Three-index inequalities that P, Q and G leave violated

Example 1: SF⁺ at 1.80 Å (triplet), in def2-SVP

SF⁺, with its nuclei 1.80 Å apart along z. We keep 12 electrons in 26 localized ROHF/def2-SVP orbitals of the triplet, and freeze 12 core electrons. Filled in Hartree–Fock: 1 = s(S), 2 = σ(S–F), 3 = s(F), 4 = px(F), 5 = py(F). Half filled: 6 = px(S), 7 = py(S). Empty: 8 = σ*(S–F). Outer (empty, and beyond the valence shells): 9–17 = s, px, py, pz, dxy, dyz, dz², dxz, dx²−y² on S; 18–26 = s, px, py, pz, dxy, dyz, dz², dxz, dx²−y² on F.

H is the Hamiltonian in these orbitals, defined by its integrals rounded to doubles, and E₀ is its lowest triplet energy, in this finite basis and not the continuum. Energies are in millihartree, measured from the Hartree–Fock energy, rounded to −496.29619 hartree. Hartree–Fock means the solution that our iterations reach, which need not be the lowest. Bounds are proved, rounding errors included, and other numbers are only computed. The bounds are rounded outwards, and the windows between them come from the printed numbers. A solve can stop short of its optimum, usually by under 0.1 millihartree, so two solves of the same program can differ slightly.

A lower bound L comes from a semidefinite program that writes H − L as a sum of squares, plus terms that vanish at this electron number and spin. The P, Q and G conditions supply the squares O†O in which O is a sum of terms a_p a_q (P), of terms a†_p a†_q (Q), or of terms a†_p a_q and a constant (G). The T2′ condition supplies (C + u)†(C + u) + (C + v)(C + v)†, whose three-body parts cancel. Here C is a sum of cubic terms a†_p a_q a_r, and u and v are sums of single annihilators. The T1 condition supplies C†C + CC† with C a sum of terms a_p a_q a_r. We take the state with S_z = S, and call cubic terms doublet or quartet as they change S_z by ½ or 3/2. The quartet part of T2′ has no u or v, so it is plain T2. The dual program minimizes the energy over one- and two-electron density matrices that give the vanishing terms a zero mean and no allowed square a negative one. No real state need have these relaxed density matrices. A square's mean is a quadratic form in its coefficients, so each condition says that this form's matrix has no negative eigenvalue. To write it, we normal-order the terms with respect to Hartree–Fock, and count distinct products of spin-orbital operators as orthonormal.

An upper bound comes from a trial state, for which we try two or more choices of orbitals and starting point, suggested by a rough solve with the whole T2′ doublet, and keep the most promising. Apart from the bound, we compute the state's second-order perturbation correction, from a random sample of its terms if there are too many to sum.

A selected-CI trial state of about 1 million determinants in localized orbitals gives E₀ ≤ −328.5, and second-order perturbation theory would lower its energy by 1.1. P, Q and G give E₀ ≥ −413.0, so the window between the bounds is 84.5 wide.

We show by hand that no state has the relaxed density matrices of P, Q and G. Any C that is cubic in creators and annihilators has {C†, C} = C†C + CC† ≥ 0, and this anticommutator is at most a two-electron operator. To find short C that violate it, we take the terms that weigh most in the lowest eigenvectors of the T1 and T2 matrices, up to 900 for each spin and symmetry, and run a beam search over sums of up to four of them. Here are a few, picked for both violation and variety, with their coefficients rounded to integers. Spin orbitals are written as an orbital's number and a spin, n is a†a, and means are in thousandths. Everything is real, so ⟨{B†, A}⟩ = ⟨{A†, B}⟩.

Inequality 1 is of type T2, on 5 = py(F), 6 = px(S) and 20 = outer py(F).
Let C = a†6↓ a20↑ a5↑.
{C†, C} = n6↓ + n5↑ n20↑ − n5↑ n6↓ − n6↓ n20↑
operator | trial state | relaxed
n6↓ | 36.2 | 69.2
n5↑ n20↑ | 1.1 | 0.8
n5↑ n6↓ | 35.4 | 67.6
n6↓ n20↑ | 0.6 | 4.0
At the relaxed density matrices:
⟨{C†, C}⟩ = 69.2 + 0.8 − 67.6 − 4.0 = −1.6
That is negative, where the trial state gives 1.3. Imposing T2′ on this triple of orbitals, with every choice of spins and any u and v, raises the lower bound by less than 0.01.

Inequality 2 is of type T1, on 4 = px(F), 5 = py(F) and 20 = outer py(F).
Let C = a20↑ a5↑ a4↓.
{C†, C} = 1 − n5↑ − n20↑ − n4↓ + n5↑ n20↑ + n4↓ n5↑ + n4↓ n20↑
operator | trial state | relaxed
n5↑ | 988.14 | 977.00
n20↑ | 7.84 | 9.74
n4↓ | 962.32 | 921.17
n5↑ n20↑ | 1.09 | 0.78
n4↓ n5↑ | 952.63 | 901.47
n4↓ n20↑ | 6.25 | 5.17
At the relaxed density matrices:
⟨{C†, C}⟩ = 1000 − 977.00 − 9.74 − 921.17 + 0.78 + 901.47 + 5.17 = −0.49
That is negative, where the trial state gives 1.67. Imposing T1 on this triple of orbitals, with every choice of spins, raises the lower bound by less than 0.01.

Inequality 3 is of type T2, on 8 = σ*(S–F) and 23 = outer dyz(F).
Let C = a†23↓ a23↑ a8↑.
{C†, C} = n23↓ + n8↑ n23↑ − n8↑ n23↓ − n23↑ n23↓
operator | trial state | relaxed
n23↓ | 1.70 | 2.43
n8↑ n23↑ | 0.16 | 0.37
n8↑ n23↓ | 0.39 | 1.63
n23↑ n23↓ | 0.45 | 1.83
At the relaxed density matrices:
⟨{C†, C}⟩ = 2.43 + 0.37 − 1.63 − 1.83 = −0.66
That is negative, where the trial state gives 1.02. Imposing T2′ on this triple of orbitals, with every choice of spins and any u and v, raises the lower bound by less than 0.01.

Inequality 4 is of type T2, on 1 = s(S), 2 = σ(S–F), 4 = px(F) and 5 = py(F).
Let A = a†1↓ a5↓ a4↓ and B = a†2↓ a5↓ a4↓.
{A†, A} = n1↓ − n1↓ n4↓ − n1↓ n5↓ + n4↓ n5↓
{B†, B} = n2↓ − n2↓ n4↓ − n2↓ n5↓ + n4↓ n5↓
{A†, B} = a†2↓ a1↓ − n4↓ a†2↓ a1↓ − n5↓ a†2↓ a1↓
operator | trial state | relaxed
n1↓ | 964.5 | 963.5
n1↓ n4↓ | 928.5 | 902.7
n1↓ n5↓ | 928.5 | 902.7
n4↓ n5↓ | 927.2 | 845.4
a†2↓ a1↓ | 11.0 | 14.7
n4↓ a†2↓ a1↓ | 9.6 | 15.7
n5↓ a†2↓ a1↓ | 9.6 | 15.7
n2↓ | 952.3 | 941.2
n2↓ n4↓ | 920.0 | 869.7
n2↓ n5↓ | 920.0 | 869.7
At the relaxed density matrices:
⟨{A†, A}⟩ = 963.5 − 902.7 − 902.7 + 845.4 = 3.5
⟨{B†, B}⟩ = 941.2 − 869.7 − 869.7 + 845.4 = 47.2
⟨{A†, B}⟩ = 14.7 − 15.7 − 15.7 = −16.7
Take C = 3A + B. Then ⟨{C†, C}⟩ = 9·3.5 + 47.2 − 6·16.7 = −21.5.
That is negative, where the trial state gives 302.6. Imposing T2′ on these triples of orbitals, with every choice of spins and any u and v, raises the lower bound by less than 0.01.

Inequality 5 is of type T1, on 1 = s(S), 2 = σ(S–F), 8 = σ*(S–F), 15 = outer dz²(S) and 21 = outer pz(F).
Let A = a15↑ a8↑ a2↑, B = a21↑ a8↑ a2↑ and D = a15↑ a8↑ a1↑.
{A†, A} = 1 − n2↑ − n8↑ − n15↑ + n2↑ n8↑ + n2↑ n15↑ + n8↑ n15↑
{B†, B} = 1 − n2↑ − n8↑ − n21↑ + n2↑ n8↑ + n2↑ n21↑ + n8↑ n21↑
{D†, D} = 1 − n1↑ − n8↑ − n15↑ + n1↑ n8↑ + n1↑ n15↑ + n8↑ n15↑
{A†, B} = −a†15↑ a21↑ + n2↑ a†15↑ a21↑ + n8↑ a†15↑ a21↑
{A†, D} = −a†2↑ a1↑ + n8↑ a†2↑ a1↑ + n15↑ a†2↑ a1↑
{B†, D} = a†2↑ a†21↑ a15↑ a1↑
operator | trial state | relaxed
n2↑ | 949.3 | 944.7
n8↑ | 57.9 | 104.2
n15↑ | 5.7 | 8.2
n2↑ n8↑ | 17.6 | 53.2
n2↑ n15↑ | 3.4 | 2.7
n8↑ n15↑ | 0.4 | 1.6
a†15↑ a21↑ | −1.7 | −2.3
n2↑ a†15↑ a21↑ | −0.4 | 0.1
n8↑ a†15↑ a21↑ | −0.1 | −0.4
a†2↑ a1↑ | 10.6 | 11.3
n8↑ a†2↑ a1↑ | 8.8 | 12.2
n15↑ a†2↑ a1↑ | 0.4 | 0.3
n21↑ | 3.9 | 5.2
n2↑ n21↑ | 1.0 | 1.0
n8↑ n21↑ | 0.1 | 0.7
a†2↑ a†21↑ a15↑ a1↑ | −0.2 | −0.2
n1↑ | 985.3 | 976.7
n1↑ n8↑ | 50.4 | 84.4
n1↑ n15↑ | 4.0 | 3.5
At the relaxed density matrices:
⟨{A†, A}⟩ = 1000 − 944.7 − 104.2 − 8.2 + 53.2 + 2.7 + 1.6 = 0.4
⟨{B†, B}⟩ = 1000 − 944.7 − 104.2 − 5.2 + 53.2 + 1.0 + 0.7 = 0.8
⟨{D†, D}⟩ = 1000 − 976.7 − 104.2 − 8.2 + 84.4 + 3.5 + 1.6 = 0.4
⟨{A†, B}⟩ = 2.3 + 0.1 − 0.4 = 2.0
⟨{A†, D}⟩ = −11.3 + 12.2 + 0.3 = 1.2
⟨{B†, D}⟩ = −0.2
Take C = A − B − D. Then ⟨{C†, C}⟩ = 0.4 + 0.8 + 0.4 − 2·2.0 − 2·1.2 − 2·0.2 = −5.2.
That is negative, where the trial state gives 22.0. Imposing T1 on these triples of orbitals, with every choice of spins, raises the lower bound by 0.03.

Inequality 6 is of type T2, on 1 = s(S), 2 = σ(S–F), 6 = px(S), 7 = py(S), 13 = outer dxy(S) and 17 = outer dx²−y²(S).
Let A = a†1↓ a7↑ a6↑, B = a†2↓ a7↑ a6↑ and D = a†1↓ a17↑ a13↑.
{A†, A} = n1↓ + n6↑ n7↑ − n1↓ n6↑ − n1↓ n7↑
{B†, B} = n2↓ + n6↑ n7↑ − n2↓ n6↑ − n2↓ n7↑
{D†, D} = n1↓ + n13↑ n17↑ − n1↓ n13↑ − n1↓ n17↑
{A†, B} = a†2↓ a1↓ − n6↑ a†2↓ a1↓ − n7↑ a†2↓ a1↓
{A†, D} = a†6↑ a†7↑ a17↑ a13↑
{B†, D} = 0
operator | trial state | relaxed
n1↓ | 964.54 | 963.51
n6↑ n7↑ | 965.02 | 931.68
n1↓ n6↑ | 955.81 | 946.50
n1↓ n7↑ | 955.81 | 946.50
a†2↓ a1↓ | 11.02 | 14.73
n6↑ a†2↓ a1↓ | 10.90 | 15.67
n7↑ a†2↓ a1↓ | 10.90 | 15.67
a†6↑ a†7↑ a17↑ a13↑ | 38.21 | 41.35
n2↓ | 952.30 | 941.17
n2↓ n6↑ | 936.66 | 913.37
n2↓ n7↑ | 936.66 | 913.37
n13↑ n17↑ | 1.61 | 2.32
n1↓ n13↑ | 2.78 | 2.35
n1↓ n17↑ | 2.78 | 2.35
At the relaxed density matrices:
⟨{A†, A}⟩ = 963.51 + 931.68 − 946.50 − 946.50 = 2.19
⟨{B†, B}⟩ = 941.17 + 931.68 − 913.37 − 913.37 = 46.11
⟨{D†, D}⟩ = 963.51 + 2.32 − 2.35 − 2.35 = 961.13
⟨{A†, B}⟩ = 14.73 − 15.67 − 15.67 = −16.61
⟨{A†, D}⟩ = 41.35
Take C = 15A + 5B − D. Then ⟨{C†, C}⟩ = 225·2.19 + 25·46.11 + 961.13 − 150·16.61 − 30·41.35 = −1125.37.
That is negative, where the trial state gives 3333.79. Imposing T2′ on these triples of orbitals, with every choice of spins and any u and v, raises the lower bound by 0.03.

Inequality 7 is of type T2, on 2 = σ(S–F), 4 = px(F), 5 = py(F), 6 = px(S), 7 = py(S) and 8 = σ*(S–F).
Let A = a†5↓ a6↓ a6↑, B = a†5↓ a6↓ a4↑, D = a†5↓ a8↓ a2↑ and F = a†7↓ a6↓ a6↑.
{A†, A} = n5↓ − n5↓ n6↑ + n6↑ n6↓ − n5↓ n6↓
{B†, B} = n5↓ − n4↑ n5↓ + n4↑ n6↓ − n5↓ n6↓
{D†, D} = n5↓ − n2↑ n5↓ + n2↑ n8↓ − n5↓ n8↓
{F†, F} = n7↓ + n6↑ n6↓ − n6↑ n7↓ − n6↓ n7↓
{A†, B} = −n5↓ a†6↑ a4↑ + n6↓ a†6↑ a4↑
{A†, D} = a†6↑ a†6↓ a8↓ a2↑
{A†, F} = a†7↓ a5↓ − n6↑ a†7↓ a5↓ − n6↓ a†7↓ a5↓
{B†, D} = a†4↑ a†6↓ a8↓ a2↑
{B†, F} = −a†4↑ a†7↓ a5↓ a6↑
{D†, F} = 0
operator | trial state | relaxed
n5↓ | 962.32 | 921.17
n5↓ n6↑ | 944.53 | 903.49
n6↑ n6↓ | 30.40 | 49.75
n5↓ n6↓ | 34.65 | 61.45
n5↓ a†6↑ a4↑ | −0.20 | 9.25
n6↓ a†6↑ a4↑ | −0.61 | −2.82
a†6↑ a†6↓ a8↓ a2↑ | −1.71 | −4.27
a†7↓ a5↓ | 99.79 | 128.21
n6↑ a†7↓ a5↓ | 98.71 | 125.98
n6↓ a†7↓ a5↓ | −2.50 | −9.89
n4↑ n5↓ | 952.63 | 901.47
n4↑ n6↓ | 34.92 | 65.00
a†4↑ a†6↓ a8↓ a2↑ | −1.56 | −3.12
a†4↑ a†7↓ a5↓ a6↑ | −0.06 | 1.90
n2↑ n5↓ | 919.44 | 878.62
n2↑ n8↓ | 24.13 | 32.33
n5↓ n8↓ | 42.82 | 50.08
n7↓ | 36.21 | 69.25
n6↑ n7↓ | 32.83 | 56.56
n6↓ n7↓ | 1.07 | 2.77
At the relaxed density matrices:
⟨{A†, A}⟩ = 921.17 − 903.49 + 49.75 − 61.45 = 5.98
⟨{B†, B}⟩ = 921.17 − 901.47 + 65.00 − 61.45 = 23.25
⟨{D†, D}⟩ = 921.17 − 878.62 + 32.33 − 50.08 = 24.80
⟨{F†, F}⟩ = 69.25 + 49.75 − 56.56 − 2.77 = 59.67
⟨{A†, B}⟩ = −9.25 − 2.82 = −12.07
⟨{A†, D}⟩ = −4.27
⟨{A†, F}⟩ = 128.21 − 125.98 + 9.89 = 12.12
⟨{B†, D}⟩ = −3.12
⟨{B†, F}⟩ = −1.90
Take C = 4A + 2B + D − F. Then ⟨{C†, C}⟩ = 16·5.98 + 4·23.25 + 24.80 + 59.67 − 16·12.07 − 8·4.27 − 8·12.12 − 4·3.12 + 4·1.90 = −55.97.
That is negative, where the trial state gives 258.02. Imposing T2′ on these triples of orbitals, with every choice of spins and any u and v, raises the lower bound by less than 0.01.

Now we try longer operators. For each condition below we find the lowest eigenvector of its whole matrix at the relaxed density matrices of P, Q and G. We rank its cubic terms by their squared coefficient times their diagonal element's height above that eigenvalue. We take the highest, with every choice of spins on the same orbitals, and impose the condition on those alone, with any u and v for T2′. The eigenvalues are those of that smaller matrix, in thousandths. A negative eigenvalue is a violation, and any above −0.05 is shown as 0.

T1 doublet:
cubic terms | lowest eigenvalue | fifth | E₀ ≥ | gain
36 | −1.7 | 0 | −413.0 | 0.0
92 | −7.3 | 0 | −412.8 | 0.2
356 | −10.8 | −3.3 | −412.3 | 0.7
974 | −11.8 | −4.4 | −411.5 | 1.5
2826 | −12.1 | −6.1 | −409.4 | 3.6
16900 (all) | −12.1 | −9.1 | −404.0 | 9.0

T2′ doublet:
cubic terms | lowest eigenvalue | fifth | E₀ ≥ | gain
56 | −8.5 | 0 | −412.6 | 0.4
144 | −24.6 | 0 | −409.6 | 3.4
424 | −37.1 | −2.2 | −405.2 | 7.8
1224 | −42.7 | −9.9 | −400.7 | 12.3
3562 | −45.5 | −20.3 | −385.1 | 27.9
8554 | −46.0 | −22.7 | −361.1 | 51.9
52052 (all) | −46.0 | −23.3 | −332.8 | 80.2

Example 2: the phosphino radical with its P–H3 bond stretched to 2.40 Å, in 6-31G*

The definitions and methods carry over from above, with every symbol now referring to this example.

The phosphino radical (H₂P, SMILES [PH2]), with its P–H3 bond stretched from 1.39 to 2.40 Å. Its nuclei are fixed at these points, in Å:
P 0.111 −0.118 0
H2 −1.239 −0.46 0
H3 −0.422 2.223 0
We keep 7 electrons in 17 localized ROHF/6-31G* orbitals of the doublet, and freeze 10 core electrons. Filled in Hartree–Fock: 1 = s(P), 2 = σ(P–H2), 3 = σ(P–H3). Half filled: 4 = pz(P). Empty: 5 = σ*(P–H2), 6 = σ*(P–H3). Outer (empty, and beyond the valence shells): 7–15 = s, px, py, pz, dxy, dyz, dz², dxz, dx²−y² on P; 16 = s on H2; 17 = s on H3.

H is the Hamiltonian in these orbitals, defined by its integrals rounded to doubles, and E₀ is its lowest doublet energy, in this finite basis and not the continuum. Energies are in millihartree, measured from the Hartree–Fock energy, rounded to −341.72279 hartree.

A selected-CI trial state of about 400,000 determinants in natural orbitals gives E₀ ≤ −155.2, and second-order perturbation theory would lower its energy by less than 0.01. P, Q and G give E₀ ≥ −182.2, so the window between the bounds is 27.0 wide.

Inequality 1 is of type T2, on 5 = σ*(P–H2), 6 = σ*(P–H3), 12 = outer dyz(P) and 14 = outer dxz(P).
Let A = a†14↓ a6↓ a14↑ and B = a†12↑ a14↑ a5↑.
{A†, A} = n14↓ + n6↓ n14↑ − n14↑ n14↓ − n6↓ n14↓
{B†, B} = n12↑ − n5↑ n12↑ + n5↑ n14↑ − n12↑ n14↑
{A†, B} = −a†12↑ a†6↓ a14↓ a5↑
operator | trial state | relaxed
n14↓ | 2.17 | 3.63
n6↓ n14↑ | 0.74 | 0.60
n14↑ n14↓ | 0.79 | 2.46
n6↓ n14↓ | 0.26 | 1.75
a†12↑ a†6↓ a14↓ a5↑ | −0.37 | −1.64
n12↑ | 5.73 | 7.68
n5↑ n12↑ | 0.12 | 1.74
n5↑ n14↑ | 0.58 | 2.50
n12↑ n14↑ | 0.10 | 0.44
At the relaxed density matrices:
⟨{A†, A}⟩ = 3.63 + 0.60 − 2.46 − 1.75 = 0.02
⟨{B†, B}⟩ = 7.68 − 1.74 + 2.50 − 0.44 = 8.00
⟨{A†, B}⟩ = 1.64
Take C = 4A − B. Then ⟨{C†, C}⟩ = 16·0.02 + 8.00 − 8·1.64 = −4.80.
That is negative, where the trial state gives 32.89. Imposing T2′ on these triples of orbitals, with every choice of spins and any u and v, raises the lower bound by less than 0.01.

Inequality 2 is of type T1, on 1 = s(P), 3 = σ(P–H3) and 6 = σ*(P–H3).
Let A = a6↓ a3↓ a3↑, B = a6↓ a3↓ a6↑ and D = a6↓ a1↓ a1↑.
{A†, A} = 1 − n3↑ − n3↓ − n6↓ + n3↑ n3↓ + n3↑ n6↓ + n3↓ n6↓
{B†, B} = 1 − n6↑ − n3↓ − n6↓ + n3↓ n6↑ + n6↑ n6↓ + n3↓ n6↓
{D†, D} = 1 − n1↑ − n1↓ − n6↓ + n1↑ n1↓ + n1↑ n6↓ + n1↓ n6↓
{A†, B} = −a†3↑ a6↑ + n3↓ a†3↑ a6↑ + n6↓ a†3↑ a6↑
{A†, D} = a†3↑ a†3↓ a1↓ a1↑
{B†, D} = a†6↑ a†3↓ a1↓ a1↑
operator | trial state | relaxed
n3↑ | 849.53 | 844.40
n3↓ | 841.91 | 821.93
n6↓ | 135.79 | 139.92
n3↑ n3↓ | 811.32 | 791.30
n3↑ n6↓ | 11.11 | 11.10
n3↓ n6↓ | 11.31 | 9.20
a†3↑ a6↑ | 123.73 | 126.28
n3↓ a†3↑ a6↑ | 112.05 | 117.92
n6↓ a†3↑ a6↑ | 15.40 | 17.23
a†3↑ a†3↓ a1↓ a1↑ | 12.32 | 19.53
n6↑ | 172.65 | 187.80
n3↓ n6↑ | 24.93 | 29.92
n6↑ n6↓ | 125.40 | 133.01
a†6↑ a†3↓ a1↓ a1↑ | −0.60 | −6.02
n1↑ | 976.34 | 969.20
n1↓ | 964.49 | 955.17
n1↑ n1↓ | 953.15 | 948.54
n1↑ n6↓ | 128.32 | 125.80
n1↓ n6↓ | 121.37 | 118.06
At the relaxed density matrices:
⟨{A†, A}⟩ = 1000 − 844.40 − 821.93 − 139.92 + 791.30 + 11.10 + 9.20 = 5.35
⟨{B†, B}⟩ = 1000 − 187.80 − 821.93 − 139.92 + 29.92 + 133.01 + 9.20 = 22.48
⟨{D†, D}⟩ = 1000 − 969.20 − 955.17 − 139.92 + 948.54 + 125.80 + 118.06 = 128.11
⟨{A†, B}⟩ = −126.28 + 117.92 + 17.23 = 8.87
⟨{A†, D}⟩ = 19.53
⟨{B†, D}⟩ = −6.02
Take C = 5A − 2B − D. Then ⟨{C†, C}⟩ = 25·5.35 + 4·22.48 + 128.11 − 20·8.87 − 10·19.53 − 4·6.02 = −45.00.
That is negative, where the trial state gives 134.13. Imposing T1 on these triples of orbitals, with every choice of spins, raises the lower bound by 0.02.

Inequality 3 is of type T2, on 1 = s(P), 2 = σ(P–H2), 3 = σ(P–H3) and 4 = pz(P).
Let A = a†2↓ a4↑ a2↑, B = a†1↓ a4↑ a2↑ and D = a†3↓ a4↑ a2↑.
{A†, A} = n2↓ + n2↑ n4↑ − n2↑ n2↓ − n2↓ n4↑
{B†, B} = n1↓ + n2↑ n4↑ − n1↓ n2↑ − n1↓ n4↑
{D†, D} = n3↓ + n2↑ n4↑ − n2↑ n3↓ − n3↓ n4↑
{A†, B} = a†1↓ a2↓ − n2↑ a†1↓ a2↓ − n4↑ a†1↓ a2↓
{A†, D} = a†3↓ a2↓ − n2↑ a†3↓ a2↓ − n4↑ a†3↓ a2↓
{B†, D} = a†3↓ a1↓ − n2↑ a†3↓ a1↓ − n4↑ a†3↓ a1↓
operator | trial state | relaxed
n2↓ | 979.97 | 974.37
n2↑ n4↑ | 940.04 | 925.15
n2↑ n2↓ | 972.69 | 969.71
n2↓ n4↑ | 940.78 | 926.02
a†1↓ a2↓ | 2.21 | 7.20
n2↑ a†1↓ a2↓ | 0.48 | 6.37
n4↑ a†1↓ a2↓ | 3.39 | 10.19
a†3↓ a2↓ | 1.02 | −2.77
n2↑ a†3↓ a2↓ | 0.66 | −2.71
n4↑ a†3↓ a2↓ | 1.09 | −2.37
n1↓ | 964.49 | 955.17
n1↓ n2↑ | 948.66 | 942.85
n1↓ n4↑ | 930.89 | 913.76
a†3↓ a1↓ | 26.64 | 35.24
n2↑ a†3↓ a1↓ | 26.29 | 34.40
n4↑ a†3↓ a1↓ | 24.40 | 32.00
n3↓ | 841.91 | 821.93
n2↑ n3↓ | 826.69 | 808.60
n3↓ n4↑ | 828.95 | 806.26
At the relaxed density matrices:
⟨{A†, A}⟩ = 974.37 + 925.15 − 969.71 − 926.02 = 3.79
⟨{B†, B}⟩ = 955.17 + 925.15 − 942.85 − 913.76 = 23.71
⟨{D†, D}⟩ = 821.93 + 925.15 − 808.60 − 806.26 = 132.22
⟨{A†, B}⟩ = 7.20 − 6.37 − 10.19 = −9.36
⟨{A†, D}⟩ = −2.77 + 2.71 + 2.37 = 2.31
⟨{B†, D}⟩ = 35.24 − 34.40 − 32.00 = −31.16
Take C = 8A + 4B + D. Then ⟨{C†, C}⟩ = 64·3.79 + 16·23.71 + 132.22 − 64·9.36 + 16·2.31 − 8·31.16 = −57.22.
That is negative, where the trial state gives 634.23. Imposing T2′ on these triples of orbitals, with every choice of spins and any u and v, raises the lower bound by less than 0.01.

Inequality 4 is of type T2, on 1 = s(P), 2 = σ(P–H2), 4 = pz(P), 5 = σ*(P–H2), 13 = outer dz²(P) and 14 = outer dxz(P).
Let A = a†14↑ a14↓ a4↓, B = a†2↑ a14↓ a2↓, D = a†13↑ a14↓ a5↓ and F = a†2↑ a14↓ a1↓.
{A†, A} = n14↑ − n4↓ n14↑ − n14↑ n14↓ + n4↓ n14↓
{B†, B} = n2↑ − n2↑ n2↓ − n2↑ n14↓ + n2↓ n14↓
{D†, D} = n13↑ − n5↓ n13↑ − n13↑ n14↓ + n5↓ n14↓
{F†, F} = n2↑ − n1↓ n2↑ − n2↑ n14↓ + n1↓ n14↓
{A†, B} = −a†2↑ a†4↓ a2↓ a14↑
{A†, D} = −a†13↑ a†4↓ a5↓ a14↑
{A†, F} = −a†2↑ a†4↓ a1↓ a14↑
{B†, D} = −a†13↑ a†2↓ a5↓ a2↑
{B†, F} = −n2↑ a†2↓ a1↓ + n14↓ a†2↓ a1↓
{D†, F} = −a†2↑ a†5↓ a1↓ a13↑
operator | trial state | relaxed
n14↑ | 5.55 | 7.50
n4↓ n14↑ | 1.69 | 4.31
n14↑ n14↓ | 0.79 | 2.46
n4↓ n14↓ | 0.27 | 0.22
a†2↑ a†4↓ a2↓ a14↑ | −0.73 | −0.88
a†13↑ a†4↓ a5↓ a14↑ | −1.20 | −2.15
a†2↑ a†4↓ a1↓ a14↑ | −1.99 | −2.94
n2↑ | 980.73 | 975.35
n2↑ n2↓ | 972.69 | 969.71
n2↑ n14↓ | 1.85 | 1.20
n2↓ n14↓ | 1.06 | 0.42
a†13↑ a†2↓ a5↓ a2↑ | 0.03 | 0.04
n2↑ a†2↓ a1↓ | 0.48 | 6.37
n14↓ a†2↓ a1↓ | 0.28 | 0.12
n13↑ | 6.58 | 7.81
n5↓ n13↑ | 0.33 | 0.73
n13↑ n14↓ | 0.30 | 0.75
n5↓ n14↓ | 0.04 | 1.24
a†2↑ a†5↓ a1↓ a13↑ | −0.87 | −0.91
n1↓ n2↑ | 948.66 | 942.85
n1↓ n14↓ | 0.90 | 0.42
At the relaxed density matrices:
⟨{A†, A}⟩ = 7.50 − 4.31 − 2.46 + 0.22 = 0.95
⟨{B†, B}⟩ = 975.35 − 969.71 − 1.20 + 0.42 = 4.86
⟨{D†, D}⟩ = 7.81 − 0.73 − 0.75 + 1.24 = 7.57
⟨{F†, F}⟩ = 975.35 − 942.85 − 1.20 + 0.42 = 31.72
⟨{A†, B}⟩ = 0.88
⟨{A†, D}⟩ = 2.15
⟨{A†, F}⟩ = 2.94
⟨{B†, D}⟩ = −0.04
⟨{B†, F}⟩ = −6.37 + 0.12 = −6.25
⟨{D†, F}⟩ = 0.91
Take C = 6A − 2B − 2D − F. Then ⟨{C†, C}⟩ = 36·0.95 + 4·4.86 + 4·7.57 + 31.72 − 24·0.88 − 24·2.15 − 12·2.94 − 8·0.04 − 4·6.25 + 4·0.91 = −14.04.
That is negative, where the trial state gives 136.56. Imposing T2′ on these triples of orbitals, with every choice of spins and any u and v, raises the lower bound by less than 0.01.

Now we try longer operators.

T1 doublet:
cubic terms | lowest eigenvalue | fifth | E₀ ≥ | gain
36 | −1.5 | 0 | −182.2 | 0.0
90 | −3.8 | 0 | −182.1 | 0.1
318 | −7.7 | −2.5 | −181.6 | 0.6
892 | −9.2 | −5.3 | −180.7 | 1.5
4624 (all) | −9.5 | −7.5 | −178.8 | 3.4

T1 quartet:
cubic terms | lowest eigenvalue | fifth | E₀ ≥ | gain
20 | −1.2 | 0 | −182.2 | 0.0
60 | −2.7 | 0 | −182.2 | 0.0
200 | −3.6 | 0 | −182.1 | 0.1
1360 (all) | −3.8 | −2.0 | −182.1 | 0.1

T2 quartet:
cubic terms | lowest eigenvalue | fifth | E₀ ≥ | gain
20 | −0.6 | 0 | −182.2 | 0.0
60 | −5.6 | 0 | −182.2 | 0.0
200 | −9.1 | −0.5 | −182.0 | 0.2
600 | −10.3 | −3.7 | −181.5 | 0.7
4624 (all) | −10.5 | −6.9 | −174.2 | 8.0

T2′ doublet:
cubic terms | lowest eigenvalue | fifth | E₀ ≥ | gain
52 | 0 | 0 | −182.2 | 0.0
128 | −6.9 | 0 | −182.0 | 0.2
366 | −22.4 | −5.7 | −178.5 | 3.7
992 | −28.4 | −11.8 | −174.3 | 7.9
3030 | −30.6 | −16.3 | −166.0 | 16.2
14450 (all) | −30.8 | −17.7 | −156.2 | 26.0